Two electrons in a box, in one dimension

Two electrons (ħ = m = 1) move in the continuum between hard walls at x = ±2. They have the softened Coulomb repulsion w(r) = 1/√(r² + 0.0625). E is the lowest singlet, and E′ the lowest triplet.

Bounds, including those on w, one-electron levels and Onsager's cost, are rounded outwards (lower ones down, upper ones up). Gaps come from the printed numbers.

The lowest one-electron levels are:
orbital | free wavenumber | energy | certified at least
1 | (1/4)π | 0.308 | 0.308
2 | (1/2)π | 1.234 | 1.233
3 | (3/4)π | 2.776 | 2.775
4 | π | 4.935 | 4.934
Dropping w gives E ≥ 2 × 0.308 = 0.616, and w ≥ w(4) ≥ 0.249 raises that to 0.865.

Onsager: w is positive definite, so the two electrons with countercharges 0.7 and 0.7 at −0.75 and 0.75 have energy ≥ 0, self-terms included. In place of their repulsion, v gains 0.7w(|x + 0.75|) + 0.7w(|x − 0.75|), at a cost of ½(2 + 0.7² + 0.7²)w(0) + 0.49w(1.5) ≤ 6.283. The new levels give E ≥ 2 × 2.526 − 6.283 = −1.231, worse than dropping w.

A preliminary trial state gives E ≤ 1.96. Bazley's inequality w ≥ P[P(w + c)⁻¹P]⁻¹P − c holds for any projection P and shift c > 0. If P keeps the orbital products with energy under the cutoff 1.96 + c, all others stay at or above 1.96, and a finite matrix gives the bound. For the orbitals (1,1) alone, ⟨w⟩ ≈ 1.681 would become 1/0.5691 − 0.5 ≈ 1.257 at c = 0.5. The cutoff 2.46 keeps (1,1) and (1,2), where 1/(w + 0.5) ≈ [[0.569, 0], [0, 0.490]]. From unrounded entries and orbital energies, H becomes [[1.8739, 0], [0, 3.0849]], which gives 1.873. The final trial state's main configurations in the first eight orbitals have these uncertified weights.
orbitals | energy | in that matrix's lowest state | in the final trial state
(1,1) | 2 × 0.308 = 0.616 | 1.0000 | 0.8581
(2,2) | 2 × 1.233 = 2.466 | left out | 0.1006
(1,3) | 0.308 + 2.775 = 3.083 | left out | 0.0379
(3,3) | 2 × 2.775 = 5.550 | left out | 0.0021
(2,4) | 1.233 + 4.934 = 6.167 | left out | 0.0008
(4,4) | 2 × 4.934 = 9.868 | left out | 0.0002
all others | – | under 0.0005 | 0.0003

Rayleigh–Ritz gives upper bounds, and gaps are relative to w's effect, 1.34.
c | cutoff | states | lower | upper | gap | time
0.5 | 2.46 | 2 | 1.87 | 2.30 | 32% | 30 ms
3 | 4.96 | 5 | 1.946 | 1.978 | 2.4% | 30 ms
10 | 11.96 | 14 | 1.9569 | 1.9605 | 0.27% | 30 ms
30 | 31.96 | 39 | 1.95840 | 1.95868 | 0.021% | 40 ms
So 1.95840 ≤ E ≤ 1.95868. The trial state has ⟨w⟩ ≈ 1.04 and largest natural occupations 1.788, 0.203, 0.009, under 0.001.

The same method encloses the other state.
state | bound without w | main orbitals and weight | lower | upper | minus E
lowest triplet | 1.541 | (1,2), 99% | 2.270925 | 2.271002 | [0.312245, 0.312602]

Other repulsions give:
w | E | E′ − E
0.1/√(r² + 0.0625) | [0.78146, 0.78148] | [0.83710, 0.83713]
0.25/√(r² + 0.0625) | [1.01511, 1.01518] | [0.71649, 0.71658]
0.5/√(r² + 0.0625) | [1.36930, 1.36947] | [0.54661, 0.54681]
1.5/√(r² + 0.0625) | [2.42878, 2.42903] | [0.18036, 0.18073]